Weighted clusters for the spin-1/2 Heisenberg model in a field on a four-coordinated tetragonal net, J = (0.6, 1), h = 1.5

Spins 1/2 sit on an infinite four-coordinated tetragonal net. Its 3D cell has four sites (A1 to A4), and A4(1,0,2) is A4 shifted by (1,0,2) cells. Each cell's eight bonds form two symmetry classes:
class 1, J₁ = 0.6: A1–A3, A1–A4(1,0,2), A2–A3(0,−1,1), A2–A4(1,−1,0) (making chains)
class 2, J₂ = 1: A1–A2, A1–A2(0,0,1), A3–A4, A3–A4(0,0,1) (making chains)
H = Σ J Sᵢ·Sⱼ − h Σ Sᶻᵢ counts each bond once, with h = 1.5 and ħ = 1. Bound the ground-state energy per site, e.

Bounds are rounded outwards (lower ones down, upper ones up), and a tiny safety margin can shift even round values. Unless stated otherwise, gaps and percentages come from the printed numbers.

Let c₁, c₂ be the means of ⟨S·S⟩ over each class and m that of ⟨Sᶻ⟩ over the sites. Then e = 0.6 c₁ + c₂ − 1.5 m. Let each bond take the field 0.46875 |J| from each end. One bond splits by its total Sᶻ, with levels −0.45, 0.15, −0.13125, 0.43125 in class 1; −0.75, 0.25, −0.21875, 0.71875 in class 2. Term by term, e ≥ −0.45 − 0.75 = −1.2000.

Any state bounds e from above. These repeat a unit along the given cell vectors, perhaps with commuting or disjoint gates on top, so that interval arithmetic can evaluate them on the infinite lattice.
optimized unit | repeated by | e ≤
eight unentangled spins | (1,1,0) (1,−1,0) (0,0,1) | −0.5757
eight spins with 16 commuting gates exp(−iθSᶻSᶻ), one a bond, in local axes | (1,1,0) (1,−1,0) (0,0,1) | −0.6496
two 12-site clusters | (1,1,0) (1,−1,0) (0,0,3) | −0.6346
one 16-site cluster joined by two 4-site, two 3-site and one 2-site gate | (1,1,1) (1,−1,1) (0,0,2) | −0.6582

For Anderson's cluster bound, spread one cell's total couplings, 2.4 for c₁, 4 for c₂ and −6 for m, over the matching terms in a cluster, to make an operator W. Averaged over its symmetry copies, ⟨W⟩ = 4e in the ground state, so e ≥ λ/4 for its lowest eigenvalue λ. The weights can be tuned, and other terms added with weights that cancel over equivalent places, since neither changes that average. These are six of 50 clusters tried with tuned weights, each the best trade-off of bound and simplicity in its size range, except V, picked as a weaker contrast:
I, A1 with its four neighbours: A1, A2, A2(0,0,1), A3, A4(1,0,2)
II, a class-2 bond with its six neighbours: A1, A2, A1(0,0,−1), A2(0,0,1), A3, A3(0,−1,1), A4(1,−1,0), A4(1,0,2)
III, a class-2 bond with its six neighbours and two further sites: A1, A2, A1(0,0,−1), A2(0,0,1), A3, A3(0,−1,1), A4(1,−1,0), A4(1,0,2), A1(0,0,1), A2(0,0,−1)
IV, a class-2 bond with its six neighbours and four further sites: A1, A2, A1(0,0,−1), A2(0,0,1), A3, A3(0,−1,1), A4(1,−1,0), A4(1,0,2), A1(0,0,1), A2(0,0,−1), A3(0,0,−1), A3(0,−1,2)
V, a decagon with two of its 20 neighbours: A1, A2, A1(0,0,−1), A4(1,0,1), A3(1,0,0), A4(1,0,0), A2(0,1,0), A3(0,0,1), A4(0,0,1), A3, A2(0,1,1), A2(0,1,−1)
VI, a class-2 bond with its six neighbours and six further sites: A1, A2, A1(0,0,−1), A2(0,0,1), A3, A3(0,−1,1), A4(1,−1,0), A4(1,0,2), A4(1,0,1), A4(1,−1,1), A3(1,−1,0), A3(1,0,1), A1(0,0,1), A2(0,0,−1)

The table has certified lower bounds on e, with the number of free weights in brackets. The gap is from a row's best bound to the best trial state's energy, relative to that energy's magnitude, 0.6582.
cluster | sites | bonds by class | equal weights | tuned weights | added pair terms | added three-site terms | gap | seconds
I | 5 | 2+2 | −1.0654 | −0.7452 (2) | none free | none free | 13% | 0.2
II | 8 | 4+3 | −0.9736 | −0.7190 (5) | −0.7096 (13) | −0.7075 (31) | 7.5% | 1
III | 10 | 4+5 | −0.8620 | −0.7119 (7) | −0.7048 (25) | −0.7030 (92) | 6.8% | 6
IV | 12 | 6+5 | −0.9221 | −0.7080 (9) | −0.6971 (43) | not run | 5.9% | 8
V | 12 | 6+6 | −0.8472 | −0.7710 (10) | −0.7584 (50) | not run | 15% | 4
VI | 14 | 6+9 | −0.8038 | −0.7037 (12) | −0.6907 (56) | not run | 4.9% | 34
On VI, tuned weights close 69% of the gap from −0.8038 and added pair terms 8.9%. The 10 sites of III beat the 12 of V by 0.0554.

Number the sites of IV from 1 to 12. Each row's terms share its weight evenly.
for | terms | equal weight | mean in a ground state of that W | tuned weight
c₁ | 1–5, 2–6 | 0.8 | −0.125 | 1.06
c₁ | 1–8, 2–7 | 0.8 | −0.125 | 1.07
c₁ | 3–11, 4–12 | 0.8 | −0.216 | 0.27
c₂ | 1–2 | 0.8 | −0.514 | 1.63
c₂ | 1–4, 2–3 | 1.6 | −0.295 | 1.94
c₂ | 3–10, 4–9 | 1.6 | −0.583 | 0.43
m | 1, 2 | −1 | 0.018 | −3.78
m | 3, 4 | −1 | −0.093 | −1.25
m | 5, 6 | −1 | 0.463 | −0.36
m | 7, 8 | −1 | 0.463 | −0.36
m | 9, 10 | −1 | 0.193 | −0.17
m | 11, 12 | −1 | 0.456 | −0.08
Equal weights let m be −0.093 on site 3 but 0.463 on the equivalent site 7. Tuning gives these two terms the weights −0.63 and −0.18, and both means become 0.167 in a mixture of the tuned W's lowest states. For total Sᶻ = 0, 1, 2, 3, 4, W's lowest levels are −2.7971, −2.8258, −2.8319, −2.8077, −2.7352, and no other sector goes below the least of them. With these rounded weights, interval Cholesky factorization proves W ≥ −2.8320, so e ≥ −0.7080.

That optimum still tells apart operators that the lattice makes equivalent. Added terms equalize the sets (a), (b) and (c) in turn, each the best of up to four tried, using six of the 34 further free weights.
set | added terms | mean just before its turn | weight
(a) | SˣSˣ + SʸSʸ on 1–11, 2–12 | −0.157 | 0.5
(a) | SˣSˣ + SʸSʸ on 3–8, 4–7 | −0.191 | −0.29
(a) | SˣSˣ + SʸSʸ on 5–9, 6–10 | −0.222 | −0.21
(b) | SˣSˣ + SʸSʸ on 1–3, 2–4 | 0.172 | −0.1
(b) | SˣSˣ + SʸSʸ on 1–9, 2–10 | 0.164 | −0.2
(b) | SˣSˣ + SʸSʸ on 5–11, 6–12 | 0.237 | 0.3
(c) | SˣSˣ + SʸSʸ on 1–6, 2–5 | 0.182 | −0.33
(c) | SˣSˣ + SʸSʸ on 3–7, 4–8 | 0.211 | 0.22
(c) | SˣSˣ + SʸSʸ on 9–12, 10–11 | 0.249 | 0.11
The twelve earlier weights are now 1.04, 1.1, 0.26, 1.69, 1.97, 0.34, −3.95, −1.16, −0.33, −0.33, −0.13, −0.1. With this rounding, W ≥ −2.8005, so e ≥ −0.7002, a gain of 0.0078. With unrounded weights, the three steps bring 43%, 35% and 22% of the gain. The table's −0.6971 comes from a separate certificate, with all 43 free weights tuned to seven decimals.

The best lower bound is the table's entry for VI with added pair terms, whose certificate isn't printed. So −0.6907 ≤ e ≤ −0.6582, which is 0.0825 to 0.1150 below the unentangled state's −0.5757. Diagonalizing 16 sites with periods (1,1,0) (1,−1,0) (0,0,2) gives an uncertified −0.6797.
uncertified mean | optimum of cluster VI | best trial state | difference × coefficient in e
c₁ | −0.2387 | −0.1939 | 0.0269
c₂ | −0.2973 | −0.2758 | 0.0215
m | 0.1668 | 0.1774 | −0.0159
The last column adds up to 0.0325, which is cluster VI's gap.

Retuning cluster IV, without added terms, at other values of h gives these bounds, beside its uncertified means:
h | e ≥ | c₁ | c₂ | m
0 | −0.5955 | −0.32 | −0.41 | 0.00
0.5 | −0.6048 | −0.31 | −0.40 | 0.04
1 | −0.6413 | −0.29 | −0.37 | 0.10
2 | −0.8059 | −0.19 | −0.22 | 0.24
2.5 | −0.9400 | −0.09 | −0.10 | 0.31
3.5 | −1.3501 | 0.25 | 0.25 | 0.50
Used as a trial state at another h, the original ground state has energy e + (−m)(h − 1.5), which can't be below that row's bound. Since e ≤ −0.6582, h = 2.5 gives m ≤ (−0.9400 + 0.6582)/(−1) ≤ 0.282 and h = 0.5 gives m ≥ (−0.6048 + 0.6582)/1 ≥ 0.053.